The hyperfine ground state of a metal ion with 9 nuclei

A spin 3/2, S₁, has H = Σ A S₁·I (model values, MHz) with 1 × ⁵⁹Co (I = 7/2, A = 30), 1 × ¹⁴N (I = 1, A = 20), 1 × ¹⁴N (I = 1, A = 6) and 6 × ³¹P (I = 1/2, A = 4). Bound the lowest energy E₀.

Bounds are rounded outwards (lower ones down, upper ones up), term by term in the sums for δ. Errors come from the printed bounds.

E₀ is at least the sum of the minima of H's parts, and for spins a ≤ b a dot product lies between −a(b+1) and ab. Nucleus by nucleus, E₀ ≥ −30×(3/2)×(7/2 + 1) − 20×1×(3/2 + 1) − 6×1×(3/2 + 1) − 6×4×(1/2)×(3/2 + 1) = −297.5.

Call the groups' total spins S₂ to S₅. A star of bonds has no sign problem, so by Perron–Frobenius the ground state has each at its largest size, K = 7/2 for S₂, 1 for S₃, 1 for S₄ and 6×1/2 = 3 for S₅. Lieb–Mattis gives its total spin, S = |7/2 + 1 + 1 + 3 − 3/2| = 7. The collinear state gives E₀ ≤ −(3/2)×(30×7/2 + 20×1 + 6×1 + 4×3) = −214.5, and group by group E₀ ≥ −30×(3/2)×(7/2 + 1) − 20×1×(3/2 + 1) − 6×1×(3/2 + 1) − 4×(3/2)×(3 + 1) = −291.5.

Slice the couplings into nested layers, each with one coupling to a sum of spins S(…):
  10 S₁·S₂ ≥ −10×(3/2)×(7/2 + 1) = −67.5
  14 S₁·S(2,3) ≥ −14×(3/2)×(9/2 + 1) = −115.5
  2 S₁·S(2,3,4) ≥ −2×(3/2)×(11/2 + 1) = −19.5
  4 S₁·S(2,3,4,5) ≥ −4×(3/2)×(17/2 + 1) = −57
So E₀ ≥ −259.5.

Split S₁ into 3 spins 1/2, and minimize each alone. For spin 1/2 and A > 0 the ground state has every group up and the central spin down, mixed with single flip-flops. Its energy is −ΣAK/2 − δ, where the secular equation reads δ = Σ A²K/(2ΣAK + 2δ − A). Here 2ΣAK = 286 and A²K = 30²×7/2 = 3150, 20²×1 = 400, 6²×1 = 36, 4²×3 = 48. The right side falls with δ, so upper and lower bounds alternate, starting from half the largest A:
  δ ≤ 15 gives δ ≥ 3150/286 + 400/296 + 36/310 + 48/312 ≥ 11.01 + 1.35 + 0.11 + 0.15 = 12.62
  δ ≥ 12.62 gives δ ≤ 3150/281.24 + 400/291.24 + 36/305.24 + 48/307.24 ≤ 11.21 + 1.38 + 0.12 + 0.16 = 12.87
  δ ≤ 12.87 gives δ ≥ 3150/281.74 + 400/291.74 + 36/305.74 + 48/307.74 ≥ 11.18 + 1.371 + 0.117 + 0.155 = 12.823
  δ ≥ 12.823 gives δ ≤ 3150/281.646 + 400/291.646 + 36/305.646 + 48/307.646 ≤ 11.185 + 1.372 + 0.118 + 0.157 = 12.832
So E₀ ≥ −3×(286/4 + 12.832) = −252.996.

From above, couple spins of sizes a and b to c (a ⊗ b → c), step by step. In a coupled state Sᵢ acts as gᵢS(X) (projection theorem), with g = 1 at first. Joining X to Y adds the energy G times the product S(X)·S(Y), where G = Σ A gᵢgⱼ over the bonds between them:
  Align S(2,3) to 9/2: g = 2/9 for spin 1 and 7/9 for spin 7/2.
  Align S(4,5) to 4: g = 1/4 for spin 1 and 3/4 for spin 3.
  S₁ with S(2,3), 3/2 ⊗ 9/2 → 3: product (12 − 3.75 − 24.75)/2 = −8.25, G = 30×(7/9) + 20×(2/9) = 250/9, energy −1375/6; g scales by (3.75 − 8.25)/12 = −3/8 and 11/8.
  S(1,2,3) with S(4,5), 3 ⊗ 4 → 7: product (56 − 12 − 20)/2 = 12, G = 6×(−3/8)×(1/4) + 4×(−3/8)×(3/4) = −1.6875, energy −20.25.
So E₀ ≤ −1375/6 − 20.25 = −2993/12, with S = 7.

Diagonalizing 33 states certifies −252.15 ≤ E₀ ≤ −252.14 MHz. Measured from the upper end, and relative to the 37.64 that it gains below the collinear state, the errors are 121% for nuclei, 105% for groups, 20% for layers, 2.3% for δ and 7.2% for the coupled state. At total Sᶻ = 7, ⟨Sᶻ⟩ ≈ −1.213 for S₁, 3.255 for S₂, 0.966 for S₃, 0.997 for S₄ and 2.995 for S₅.